A one-dimensional mixture of two Bose gases and one Fermi gas with contact repulsion

Spinless particles fill an infinite line, with ħ = 1, total density 1 and pair potentials λc δ(x − x′). We bound the ground-state energy per particle, E, at λ = 0.02, 0.1, 0.5 and 2.

Species | Density | Mass | c with A | c with B | c with C
A (boson) | 0.3 | 1 | 6 | 3 | 1
B (boson) | 0.3 | 1 | 3 | 8 | 3
C (fermion) | 0.4 | 1.25 | 1 | 3 | –

Bounds on E and e(γ) are rounded outwards (lower ones down, upper ones up). Gaps come from the printed numbers.

A Lieb–Liniger gas of density n, inverse mass μ and coupling g has the energy density μn³e(γ)/2, with γ = g/(μn). Here e rises from γ at weak coupling to π²/3, and is enclosed from its integral equation, at the unrounded γ. The lowest state of any symmetry is bosonic, so this is a lower bound for any set of species that share μ and g. Split H into such pieces, where the μ's of those that hold a species add to at most its 1/mass, and the g's of those that hold a pair to at most its λc. The pieces' energies add to a lower bound. Like fermions never meet, so their coupling counts as ∞.

λ | Piece | n | μ | g | γ | e(γ) ≥ | Energy
0.02 | ABC | 1 | 0.015 | 0.02 | 1.33 | 0.79234 | 0.00594
0.02 | AB | 0.6 | 0.46 | 0.04 | 0.145 | 0.12287 | 0.00610
0.02 | BC | 0.7 | 0.017 | 0.04 | 3.36 | 1.4426 | 0.00421
0.02 | A | 0.3 | 0.525 | 0.06 | 0.381 | 0.29048 | 0.00206
0.02 | B | 0.3 | 0.508 | 0.06 | 0.394 | 0.29882 | 0.00205
0.02 | C | 0.4 | 0.768 | ∞ | ∞ | 3.2898 | 0.08085
So E ≥ 0.1012.
0.1 | ABC | 1 | 0.07 | 0.1 | 1.43 | 0.83279 | 0.02915
0.1 | AB | 0.6 | 0.45 | 0.2 | 0.741 | 0.50519 | 0.02455
0.1 | BC | 0.7 | 0.081 | 0.2 | 3.53 | 1.4816 | 0.02058
0.1 | A | 0.3 | 0.48 | 0.3 | 2.08 | 1.0788 | 0.00699
0.1 | B | 0.3 | 0.399 | 0.3 | 2.51 | 1.2135 | 0.00654
0.1 | C | 0.4 | 0.649 | ∞ | ∞ | 3.2898 | 0.06832
So E ≥ 0.1561.
0.5 | ABC | 1 | 0.25 | 0.5 | 2.00 | 1.050 | 0.1313
0.5 | AB | 0.6 | 0.44 | 1 | 3.79 | 1.539 | 0.0731
0.5 | BC | 0.7 | 0.31 | 1 | 4.61 | 1.701 | 0.0904
0.5 | A | 0.3 | 0.31 | 1.5 | 16.1 | 2.612 | 0.0109
0.5 | C | 0.4 | 0.24 | ∞ | ∞ | 3.289 | 0.0253
So E ≥ 0.331. Unused coupling: BB 1.5.
2 | ABC | 1 | 0.46 | 2 | 4.35 | 1.653 | 0.3802
2 | AB | 0.6 | 0.2 | 4 | 33.3 | 2.929 | 0.0633
2 | BC | 0.7 | 0.336 | 4 | 17.0 | 2.641 | 0.1522
2 | A | 0.3 | 0.34 | 6 | 58.8 | 3.077 | 0.0141
2 | B | 0.3 | 0.004 | 6 | 5000 | 3.287 | 0.0002
2 | C | 0.4 | 0.004 | ∞ | ∞ | 3.289 | 0.0004
So E ≥ 0.610.

From above, a group of species shares one Lieb–Liniger wavefunction, with μ averaged over its particles and g over its pairs. Groups that overlap are independent, and add the mean field λc n n′ for each two of their species. Separate domains divide the line; n is then the density inside one, and its energy is weighted by its share.

λ | Group | Domain (share) | n | μ | g | γ | e(γ) ≤ | Energy
0.02 | A | 1 (1) | 0.3 | 1 | 0.12 | 0.400 | 0.3030 | 0.00409
0.02 | B | 1 (1) | 0.3 | 1 | 0.16 | 0.533 | 0.3863 | 0.00522
0.02 | C | 1 (1) | 0.4 | 0.8 | ∞ | ∞ | 3.290 | 0.08422
Mean field adds 0.01500, so E ≤ 0.1086.
0.1 | A | 1 (1) | 0.3 | 1 | 0.6 | 2.00 | 1.051 | 0.01419
0.1 | B | 1 (1) | 0.3 | 1 | 0.8 | 2.67 | 1.261 | 0.01702
0.1 | C | 1 (1) | 0.4 | 0.8 | ∞ | ∞ | 3.290 | 0.08422
Mean field adds 0.07500, so E ≤ 0.1905.
0.5 | AB | 1 (1) | 0.6 | 1 | 2.5 | 4.17 | 1.6183 | 0.1748
0.5 | C | 1 (1) | 0.4 | 0.8 | ∞ | ∞ | 3.2899 | 0.0842
Mean field adds 0.2400, so E ≤ 0.499.
2 | A | 1 (0.64) | 15/32 | 1 | 12 | 25.6 | 2.834 | 0.0934
2 | C | 1 (0.64) | 0.625 | 0.8 | ∞ | ∞ | 3.290 | 0.2056
2 | B | 2 (0.36) | 5/6 | 1 | 16 | 19.2 | 2.705 | 0.2818
Mean field adds 0.3750, so E ≤ 0.956.

Method | λ = 0.02 | λ = 0.1 | λ = 0.5 | λ = 2
E ≥, pieces of one species (0.03 s per λ) | 0.0935 | 0.1154 | 0.149 | 0.165
E ≥, pieces of up to two species (0.06 s) | 0.1008 | 0.1535 | 0.309 | 0.501
E ≥, pieces of up to three species (0.07 s) | 0.1012 | 0.1561 | 0.331 | 0.610
E ≤, all independent | 0.1086 | 0.1905 | 0.525 | 1.666
E ≤, one group | 1.5134 | 1.5134 | 1.514 | 1.514
E ≤, all apart | 0.2402 | 0.4648 | 0.905 | 1.280
E ≤, best grouping | 0.1086 | 0.1905 | 0.499 | 0.956
best gap/upper bound | 6.8% | 18% | 34% | 36%